Bounds on the lowest ²Σu⁺ and ⁴Σu⁺ levels of BHe₂⁶⁺ (line, R = 0.5 bohr)

Three electrons move in the continuum around fixed nuclei: He(1), B and He(2) lie on a line in that order, with spacing R, where R = 0.5. In atomic units Ĥ = h₁ + h₂ + h₃ + 1/r₁₂ + 1/r₁₃ + 1/r₂₃, with h = −∇²/2 − 2/r_He(1) − 5/r_B − 2/r_He(2). Energies omit the nuclear repulsion, 2·10/0.5 + 4/1 = 44. The point group is D∞h, of whose rotations about the z axis only multiples of 45° are used to sort the states. In each of the sectors ²Σu⁺ (transforming like z) and ⁴Σu⁺, the levels are E₀ ≤ E₁ ≤ …, with each multiplet counted once. Enclose E₀.

Bounds are rounded outwards (lower ones and ρ down, upper ones up). Percentage gaps come from the printed numbers.

The simplest bound unites the centres. With the hydrogen-like g_A = −∇²/2 − 9/r_A, h = (2/9)g_He(1) + (5/9)g_B + (2/9)g_He(2), so dropping the repulsion and filling each g's shells gives at least −91.125 for doublets (1s² 2s) and −60.75 for quartets (1s 2s 2p). The states of h below −2.03 are counted by the eigenvalues above 1 of its Birman–Schwinger kernel. Expanding that in 1950 Sturmians, with a bound on the rest, shows that eigenvalue number 31 is at most 0.923, so there are only 30: 6×σg + 4×σu + 4×πu + 2×πg + 2×δg + δu + φu. Gaussian orbitals |i⟩ approximate those, and 3×σu + 3×σg + 2×πu + πg + δg more allow for correlation. Bounds on their residuals prove h ≥ Σ eᵢ|i⟩⟨i| − 2.03(1 − P), where P projects on all 44. These are the main ones used below, with their radius about the centre of charge, their mean inverse distance from each kind of centre (which shows where they sit) and their e:

orbital | √⟨r²⟩ | ⟨1/r_He(1)⟩ | ⟨1/r_B⟩ | e
1σg | 0.334 | 2.03 | 5.07 | −20.462
1σu | 0.663 | 2.25 | 1.91 | −10.543
1πu | 0.771 | 1.34 | 1.71 | −8.009
2σg | 0.902 | 1.51 | 1.98 | −7.882
3σg | 1.1 | 1.27 | 1.11 | −5.104
1πg | 1.3 | 1.00 | 0.98 | −4.533
2σu | 1.6 | 0.92 | 0.89 | −4.431
1δg | 1.4 | 0.82 | 0.90 | −4.148
4σg | 1.9 | 0.72 | 0.89 | −3.755
5σg | 2.3 | 0.65 | 0.59 | −2.750
3σu | 2.0 | 0.62 | 0.60 | −2.623
4σu | 2.8 | 0.52 | 0.51 | −2.478

Without repulsion a configuration has its bare energy, the sum of its e. Bazley's projection restores part of the repulsion: by Cauchy–Schwarz, 1/r₁₂ is at least the operator that is (Q r₁₂ Q)⁻¹ on a set Q of orbital pairs and 0 elsewhere. One use of it is to split Ĥ into pairs, as half the sum of hᵢ + hⱼ + 2/rᵢⱼ. Each term is then above −28.023 (³Σu⁺) as a triplet and −35.387 (¹Σg⁺) as a singlet. That gives (3/4)(−28.023 − 35.387) ≥ −47.558 for doublets, which have on average 3/2 pairs of each kind, and (3/2)(−28.023) ≥ −42.035 for quartets, whose three pairs are all triplets. With the three projected repulsions kept together, a state with an electron outside P is only known to lie above the other two electrons' bound plus that electron's −2.03. That is a ceiling on the bounds, at −38.072 − 2.03 = −40.102 for doublets and −29.484 − 2.03 = −31.514 for quartets. With all pairs in Q, the sectors with the lowest bounds are:

sector | lowest configuration | bare | configurations | E₀ ≥
²Σu⁺ | (1σg)² 1σu | −20.462 − 20.462 − 10.543 = −51.467 | 1633 | −45.472
²Σg⁺ | (1σg)² 2σg | −20.462 − 20.462 − 7.882 = −48.806 | 1695 | −43.399
²Πu | (1σg)² 1πu | −20.462 − 20.462 − 8.009 = −48.933 | 2431 | −43.297
²Πg | (1σg)² 1πg | −20.462 − 20.462 − 4.533 = −45.457 | 2310 | −40.876
²Δg | (1σg)² 1δg | −20.462 − 20.462 − 4.148 = −45.072 | 1811 | −40.647
⁴Σu⁺ | 1σg 1σu 2σg | −20.462 − 10.543 − 7.882 = −38.887 | 710 | −35.187
⁴Πg | 1σg 1σu 1πu | −20.462 − 10.543 − 8.009 = −39.014 | 1116 | −34.989
⁴Πu | 1σg 1πu 2σg | −20.462 − 8.009 − 7.882 = −36.353 | 1129 | −32.815
⁴Σg⁻ | 1σg (1πu)² | −20.462 − 8.009 − 8.009 = −36.480 | 555 | −32.668
⁴Σg⁺ | 1σg 1σu 2σu | −20.462 − 10.543 − 4.431 = −35.436 | 702 | −32.473

The next bare energies in ²Σu⁺ are (1σg)² 2σu at −45.355, (1σg)² 3σu at −43.547 and (1σg)² 4σu at −43.402. The next bare energies in ⁴Σu⁺ are 1σg 1σu 3σg at −36.109, 1σg 1σu 4σg at −34.760 and 1σg 1σu 5σg at −33.755. With Q limited to pairs of the lowest orbitals (47 s in all), the ceiling and the first two levels' bounds are:

orbitals | ²Σu⁺ ceiling | E₀ ≥ | E₁ ≥ | ⁴Σu⁺ ceiling | E₀ ≥ | E₁ ≥
2 | −40.571 | −46.270 | −42.973 | −31.692 | −37.545 | −34.767
4 | −40.555 | −46.254 | −42.957 | −31.692 | −37.545 | −34.767
5 | −40.446 | −46.102 | −42.848 | −31.656 | −35.540 | −34.731
8 | −40.445 | −46.082 | −42.847 | −31.651 | −35.529 | −33.377
13 | −40.433 | −46.011 | −41.438 | −31.621 | −35.471 | −33.347
18 | −40.409 | −45.981 | −41.403 | −31.617 | −35.431 | −32.949
30 | −40.395 | −45.947 | −41.359 | −31.606 | −35.403 | −32.936
37 | −40.296 | −45.770 | −41.221 | −31.572 | −35.308 | −32.845
44 | −40.102 | −45.472 | −40.982 | −31.514 | −35.187 | −32.768

For a normalized ψ of K symmetrized correlated Gaussians, λ = ⟨Ĥ⟩ is an upper bound and r = (Ĥ − λ)ψ is the residual. If λ < ρ ≤ E₁, then (Ĥ − E₀)(Ĥ − ρ) ≥ 0, which gives Temple's E₀ ≥ λ − ‖r‖²/(ρ − λ). Even with half its kinetic energy, h is certified to stay above −34. So with T the electrons' kinetic energy and any s > 0, Ĥ + c ≥ (T + s)/2 for c = 102 + s/2. Dividing the product by Ĥ + c discounts the residual's short wavelengths, and gives the weighted bound E₀ ≥ λ − μ(ρ + c)/(ρ − λ) for a certified μ ≥ 2⟨r|(T + s)⁻¹|r⟩. Both norms are rounded up far enough to cover the rounding of λ.

²Σu⁺ has ρ = −40.99, s = 20 and c = 112:

K | λ | ‖r‖² | μ | Temple's bound | weighted bound | seconds
4 | −44.722 | 223 | 0.759 | −104.5 | −59.164 | 0.3
8 | −45.019 | 158 | 0.308 | −84.3 | −50.448 | 0.8
16 | −45.148 | 110 | 0.124 | −71.7 | −47.266 | 2.1
32 | −45.195 | 61.5 | 0.0310 | −59.9 | −45.719 | 6.0
64 | −45.206 | 32.5 | 0.00778 | −52.92 | −45.338 | 21
128 | −45.2095 | 14.3 | 0.00143 | −48.60 | −45.2336 | 68
256 | −45.21006 | 7.31 | 0.000273 | −46.95 | −45.21466 | 250

In the last row ρ − λ = 4.22006, so the weighted bound subtracts 0.000273·71.01/4.22006 ≤ 0.00460.

⁴Σu⁺ has ρ = −32.77, s = 20 and c = 112:

K | λ | ‖r‖² | μ | Temple's bound | weighted bound | seconds
4 | −34.682 | 160 | 0.596 | −118.4 | −59.380 | 0.3
8 | −34.967 | 140 | 0.291 | −98.7 | −45.462 | 0.9
16 | −35.098 | 86.5 | 0.0977 | −72.3 | −38.424 | 2.0
32 | −35.138 | 48.0 | 0.0236 | −55.5 | −35.928 | 5.4
64 | −35.147 | 22.7 | 0.00492 | −44.70 | −35.311 | 19
128 | −35.1496 | 12.6 | 0.000906 | −40.45 | −35.1798 | 66
256 | −35.14996 | 5.52 | 0.000188 | −37.47 | −35.15622 | 260

In the last row ρ − λ = 2.37996, so the weighted bound subtracts 0.000188·79.23/2.37996 ≤ 0.00626.

Here are the lower bounds together. In brackets is each one's gap to the best upper bound, relative to the ionization energy (the ion's ground energy, from a separate trial function, less this level's upper bound: −37.865 + 45.210 = 7.345 for ²Σu⁺) and the mean electron repulsion (3.587 for ⁴Σu⁺).

method | ²Σu⁺ | ⁴Σu⁺
united centres | −91.125 (625%) | −60.75 (714%)
bare | −51.467 (85%) | −38.887 (104%)
pairs | −47.558 (32%) | −42.035 (192%)
Bazley, 44 orbitals | −45.472 (3.6%) | −35.187 (1.0%)
Temple | −46.95 (24%) | −37.47 (65%)
weighted | −45.21466 (0.063%) | −35.15622 (0.17%)
E₀ ∈ | [−45.21466, −45.21006] | [−35.15622, −35.14996]

⁴Σu⁺ − ²Σu⁺ is in [10.05384, 10.06470], and the first row whose bound on ⁴Σu⁺ proves that order is "bare". Adding 44 for the centres puts ²Σu⁺ above −1.215, at least 22.757 above separated ground-state B³⁺ + He⁺ + He²⁺ (at most −(5 − 5/16)² − 2 ≤ −23.972, by a screened 1s² trial function). Adding 44 for the centres puts ⁴Σu⁺ above 8.843, at least 25.343 above separated ground-state B⁴⁺ + He⁺ + He⁺ (−25/2 − 2 − 2 = −16.5). The lowest doublet is ²Σu⁺, as the same methods give ²Σg⁺ ≥ −43.399, ²Πu ≥ −43.297, ²Πg ≥ −40.876 and at least −40.647 in every other sector. The lowest quartet is ⁴Σu⁺, as the same methods give ⁴Πg ≥ −34.989, ⁴Πu ≥ −32.815, ⁴Σg⁻ ≥ −32.668 and at least −32.473 in every other sector. The last trial functions have these means, which are not bounds (Σ runs over the electrons or their pairs, and equivalent centres are averaged):

state | kinetic energy | r₁₂ | Σ1/rᵢⱼ | Σ1/r_He(1) | Σ1/r_B
²Σu⁺ | 29.518 | 0.685 | 5.925 | 6.150 | 11.211
⁴Σu⁺ | 26.238 | 1.03 | 3.587 | 5.550 | 8.555